Density-matrix bounds for cyclic N₃H₃ as its N1–N2 and N2–N3 bonds stretch, (6e, 6o)

The model geometry is Cs, with these bond lengths in Å: N1–N2, N2–N3 1.43; N1–N3 1.43; N1–H1, N3–H3 1.02; N2–H2 1.02. Angles: H2–N2–N1 106°, H1–N1–N2 105°. Dihedrals: N3–N2–N1–H1 −105°, H2–N2–N1–N3 about −100°. From there N1–N2 and N2–N3 are set to r = 1.3, 1.43, 1.6, 1.7, 1.9, 2 and 2.2 Å, with the other exactly given coordinates fixed. At each point H is the Coulomb Hamiltonian of 6 electrons in the 6 natural orbitals of a ¹A′ CASSCF/cc-pVDZ solution, with 9 inner orbitals (6 a′, 3 a″) kept full. This finite model is defined by its integrals in double precision, and its lower bounds say nothing about the continuum.

Orbitals at 1.43 Å (Cs labels; main atomic weights):
1 (a′): σ(N2–H2); N2 2p 54%, H2 1s 35%
2 (a′): σ(N1–N2, N2–N3); N1/N3 2p 53%, N2 2p 42%
3 (a″): σ(N1–N2, N2–N3); N2 2p 52%, N1/N3 2p 46%
4 (a″): σ*(N1–N2, N2–N3); N1/N3 2p 49%, N2 2p 44%
5 (a′): σ*(N1–N2, N2–N3); N1/N3 2p 36%, N2 2p 34%
6 (a′): σ*(N2–H2); H2 1s 55%, N2 2p 30%

E(r) is H's lowest singlet eigenvalue, in millihartree (mEh) from −164.961 hartree. The correlation energy will mean its depth below the restricted Hartree–Fock solution of H that is reached from Φ, the closed-shell determinant of these orbitals with most weight in that state. How do the lower bounds hold up along this path, and do MP2 or coupled cluster fall below them?

Energy bounds are rounded outwards (lower ones down, upper ones up), and MP2, CCSD and CCSD(T) energies towards E. The bounds' gaps, and the percentages that follow, come from the printed numbers.

⟨H⟩ is linear in the one- and two-electron density matrices (the moments), so its minimum under conditions that every state obeys is a lower bound, here certified in interval arithmetic. The minimizing moments are called the optimum. With annihilators a, occupations n = a†a and their total N, ⟨B†B⟩ ≥ 0 for any linear combination B of monomials aa (D), a†a† (Q) or a†a (G). For aaa (T1) or a†aa (T2), the three-electron terms cancel in ⟨B†B + BB†⟩ ≥ 0. The moments are spin-invariant, and obey the sum rules ⟨X(N − 6)⟩ = ⟨XS_z⟩ = 0 for X = 1 or a†a.

Full CI gives the trial state Ψ (¹A′), which is numerically exact, so the gaps below are the lower bounds' own slack.
r | natural occupations | weight of Φ | correlation energy | E ≤
1.3 Å | 1.98 1.98 1.98 0.02 0.02 0.02 | 0.97 | 75.1 | −53.172
1.43 Å | 1.98 1.97 1.96 0.04 0.03 0.02 | 0.95 | 90.4 | −90.283
1.6 Å | 1.98 1.94 1.92 0.08 0.06 0.02 | 0.92 | 113 | −81.147
1.7 Å | 1.98 1.92 1.89 0.11 0.08 0.02 | 0.90 | 127 | −64.310
1.9 Å | 1.98 1.85 1.82 0.19 0.14 0.02 | 0.83 | 147 | −26.285
2 Å | 1.98 1.81 1.77 0.24 0.19 0.02 | 0.79 | 148 | −8.886
2.2 Å | 1.98 1.70 1.66 0.34 0.30 0.02 | 0.70 | 136 | 19.083

Lower bounds, with each gap as a share of the correlation energy:
r | DQ | DQG | DQG+T1 | DQG+T1+T2
1.3 Å | −308 (339%) | −56.98 (5.1%) | −54.000 (1.1%) | −53.305 (0.18%)
1.43 Å | −396 (338%) | −95.24 (5.5%) | −91.567 (1.4%) | −90.520 (0.26%)
1.6 Å | −448 (325%) | −88.22 (6.3%) | −83.32 (1.9%) | −81.599 (0.40%)
1.7 Å | −466 (316%) | −72.77 (6.7%) | −67.01 (2.1%) | −64.910 (0.47%)
1.9 Å | −500 (322%) | −37.88 (7.9%) | −29.30 (2.1%) | −27.080 (0.54%)
2 Å | −518 (344%) | −22.21 (9.0%) | −11.85 (2.0%) | −9.746 (0.58%)
2.2 Å | −558 (424%) | 3.23 (12%) | 16.25 (2.1%) | 18.042 (0.77%)
mean seconds | 0.06 | 0.1 | 0.2 | 0.8

Next is the DQG optimum, uncertified. An eigenvalue is the least value of a condition's mean square over B with coefficients of norm 1 (– if above −10⁻⁵).
r | DQG gap | largest difference from Ψ's occupations | T1 eigenvalue | T2 eigenvalue | gap closed by T1
1.3 Å | 3.808 | 0.0021 | −0.0027 | −0.0037 | 78%
1.43 Å | 4.957 | 0.0042 | −0.0035 | −0.0049 | 74%
1.6 Å | 7.073 | 0.0092 | −0.0055 | −0.0086 | 69%
1.7 Å | 8.46 | 0.013 | −0.0072 | −0.012 | 68%
1.9 Å | 11.595 | 0.019 | −0.019 | −0.029 | 74%
2 Å | 13.324 | 0.020 | −0.027 | −0.044 | 78%
2.2 Å | 15.853 | 0.015 | −0.046 | −0.075 | 82%

At 1.43 Å, Ψ has the leading weights |222000⟩ 0.953, |211110⟩ 0.013, |220200⟩ 0.011 (digits are occupations of that point's natural orbitals, in order). The DQG optimum violates T2, for example on orbitals 3 [σ(N1–N2, N2–N3)] and 4, 5 [σ*(N1–N2, N2–N3)]. Take B₁ = a†₄↓a₅↑a₃↑ and B₂ = a†₅↓a₄↑a₃↑ (braces are anticommutators).
rounded mean of | Ψ | DQG
{B₁†, B₁} = n₃↑(1−n₄↓)n₅↑ + (1−n₃↑)n₄↓(1−n₅↑) = n₄↓ − n₃↑n₄↓ + n₃↑n₅↑ − n₄↓n₅↑ | 0.0181 | 0.0202
{B₂†, B₂} = n₃↑n₄↑(1−n₅↓) + (1−n₃↑)(1−n₄↑)n₅↓ | 0.0029 | 0.0015
{B₁†, B₂} = −[n₃↑ + (1−n₃↑)]a†₅↑a†₅↓a₄↓a₄↑ = −a†₅↑a†₅↓a₄↓a₄↑ | −0.0064 | −0.0074
In the last column the cross term's size exceeds the Cauchy–Schwarz limit √(0.0202×0.0015) = 0.0055. For B = B₁ + 2B₂, ⟨B†B + BB†⟩ = 0.0202 + 4×0.0015 − 4×0.0074 = −0.0034, against 0.0041 in Ψ. Alone, this 2×2 block gives E ≥ −95.22, closing 0.4% of the gap.

That optimum also violates T1, for example on orbitals 2, 3 [σ(N1–N2, N2–N3)] and 4 [σ*(N1–N2, N2–N3)]. Take B₁ = a₄↑a₂↓a₂↑ and B₂ = a₄↑a₃↓a₃↑.
rounded mean of | Ψ | DQG
{B₁†, B₁} = n₂↑n₂↓n₄↑ + (1−n₂↑)(1−n₂↓)(1−n₄↑) = 1 − n₂↑ − n₂↓ − n₄↑ + n₂↑n₂↓ + n₂↑n₄↑ + n₂↓n₄↑ | 0.0177 | 0.0197
{B₂†, B₂} = n₃↑n₃↓n₄↑ + (1−n₃↑)(1−n₃↓)(1−n₄↑) | 0.0028 | 0.0013
{B₁†, B₂} = [n₄↑ + (1−n₄↑)]a†₂↑a†₂↓a₃↓a₃↑ = a†₂↑a†₂↓a₃↓a₃↑ | 0.0065 | 0.0073
In the last column the cross term's size exceeds the Cauchy–Schwarz limit √(0.0197×0.0013) = 0.0051. For B = B₁ − 2B₂, ⟨B†B + BB†⟩ = 0.0197 + 4×0.0013 − 4×0.0073 = −0.0043, against 0.0029 in Ψ. Alone, this 2×2 block gains next to nothing.

At 2.2 Å, where the DQG gap is largest in mEh, Ψ has the leading weights |222000⟩ 0.705, |211110⟩ 0.132, |220200⟩ 0.042. The DQG optimum violates T1, for example on orbitals 2 [σ(N1–N2, N2–N3)] and 3, 4 [mixed]. Take B₁ = a₃↑a₂↓a₂↑ and B₂ = a₄↓a₄↑a₃↑.
rounded mean of | Ψ | DQG
{B₁†, B₁} = n₂↑n₂↓n₃↑ + (1−n₂↑)(1−n₂↓)(1−n₃↑) = 1 − n₂↑ − n₂↓ − n₃↑ + n₂↑n₂↓ + n₂↑n₃↑ + n₂↓n₃↑ | 0.740 | 0.830
{B₂†, B₂} = n₃↑n₄↑n₄↓ + (1−n₃↑)(1−n₄↑)(1−n₄↓) | 0.045 | 0.009
{B₁†, B₂} = [n₃↑ + (1−n₃↑)]a†₂↑a†₂↓a₄↓a₄↑ = a†₂↑a†₂↓a₄↓a₄↑ | −0.149 | −0.170
In the last column the cross term's size exceeds the Cauchy–Schwarz limit √(0.830×0.009) = 0.086. For B = B₁ + 4B₂, ⟨B†B + BB†⟩ = 0.830 + 16×0.009 − 8×0.170 = −0.386, against 0.268 in Ψ. Alone, this 2×2 block gives E ≥ 3.79, closing 3.5% of the gap.

That optimum also violates T2, for example on orbitals 2 [σ(N1–N2, N2–N3)], 4 [mixed] and 5 [σ*(N1–N2, N2–N3)]. Take B₁ = a†₂↓a₅↑a₄↑ and B₂ = a†₄↓a₅↑a₂↑.
rounded mean of | Ψ | DQG
{B₁†, B₁} = (1−n₂↓)n₄↑n₅↑ + n₂↓(1−n₄↑)(1−n₅↑) = n₂↓ − n₂↓n₄↑ − n₂↓n₅↑ + n₄↑n₅↑ | 0.740 | 0.831
{B₂†, B₂} = n₂↑(1−n₄↓)n₅↑ + (1−n₂↑)n₄↓(1−n₅↑) | 0.046 | 0.010
{B₁†, B₂} = −[n₅↑ + (1−n₅↑)]a†₄↑a†₄↓a₂↓a₂↑ = −a†₄↑a†₄↓a₂↓a₂↑ | 0.149 | 0.170
In the last column the cross term's size exceeds the Cauchy–Schwarz limit √(0.831×0.010) = 0.091. For B = B₁ − 4B₂, ⟨B†B + BB†⟩ = 0.831 + 16×0.010 − 8×0.170 = −0.369, against 0.284 in Ψ. Alone, this 2×2 block gives E ≥ 3.75, closing 3.3% of the gap.

MP2, CCSD (iterated from the CISD amplitudes) and CCSD(T) are floating-point values for the same H, on the restricted Hartree–Fock solution that Φ relaxes to. A ? means that the printed bounds do not decide. Unmarked values lie above E.
r | HOMO–LUMO gap (hartree) | MP2 | CCSD | CCSD(T)
1.3 Å | 1.31 | −38.6 | −52.86 | −53.042
1.43 Å | 1.02 | −72.1 | −89.76 | −90.03
1.6 Å | 0.76 | −57.1 | −80.11 | −80.55
1.7 Å | 0.66 | −35.4 | −62.61 | −63.39
1.9 Å | 0.54 | 25.8 | −21.5 | −24.92
2 Å | 0.51 | 60.6 | −2.7 | −7.15
2.2 Å | 0.49 | 101.0 | 20.52 | 18.58 ?
None of the values shown falls below a lower bound.

One point's lower bound and another's upper bound enclose E(2.2 Å) − E(1.43 Å), which the trial energies put at 109.366.
conditions | at least | at most | width over that
DQG | 3.23 − (−90.283) = 93.513 | 19.083 − (−95.24) = 114.323 | 19%
DQG+T1 | 16.25 − (−90.283) = 106.533 | 19.083 − (−91.567) = 110.65 | 3.8%
DQG+T1+T2 | 18.042 − (−90.283) = 108.325 | 19.083 − (−90.520) = 109.603 | 1.2%
DQG proves that 1.43 Å is the lowest of these points in this orbital space, whereas DQ cannot rule out 1.3 Å, 1.6 Å, 1.7 Å, 1.9 Å, 2 Å or 2.2 Å.